Sobolev's inequality for an ellipsoidal well

A particle in three dimensions has H = −∇² − λv (ħ²/2m = 1), with v = e^(−s)/s and s² = 2x² + 3y² + 2yz + 9z². Enclose the coupling λ* above which it binds.

Bounds are rounded outwards (lower ones down, upper ones up). Their gap and ratio come from the rounded numbers as printed.

Sobolev's inequality ∫|∇ψ|² ≥ 3(π/2)^(4/3)‖ψ‖₆² and Hölder's exclude binding while λ(∫v^(3/2))^(2/3) ≤ 3(π/2)^(4/3). The form s² has the matrix [[2, 0, 0], [0, 3, 1], [0, 1, 9]], with determinant 52 and trace 14. As ∫s²v^(3/2) ds = √6·√π/9, ∫v^(3/2) = 4π·(√6·√π/9)/√52 = 2√78·π^(3/2)/117, and λ* ≥ 3(351π/128)^(1/3) > 6.14.

For a trial function f(s), cut off far out, |∇s|² averages to a third of the trace. Here f = (1 − e^(−3s/2))/s has ∫s²f′² ds = 3/4 and ∫s²vf² ds = ln(25/16), so λ* ≤ (14/3)·(3/4)/(ln(25/16)) = 7/(2 ln(25/16)) < 7.85.

So 6.14 ≤ λ* ≤ 7.85, a gap of 22% of the upper bound. The bounds' ratio is 1.28, of which a factor 1.25 is the arithmetic over the geometric mean of the matrix's eigenvalues.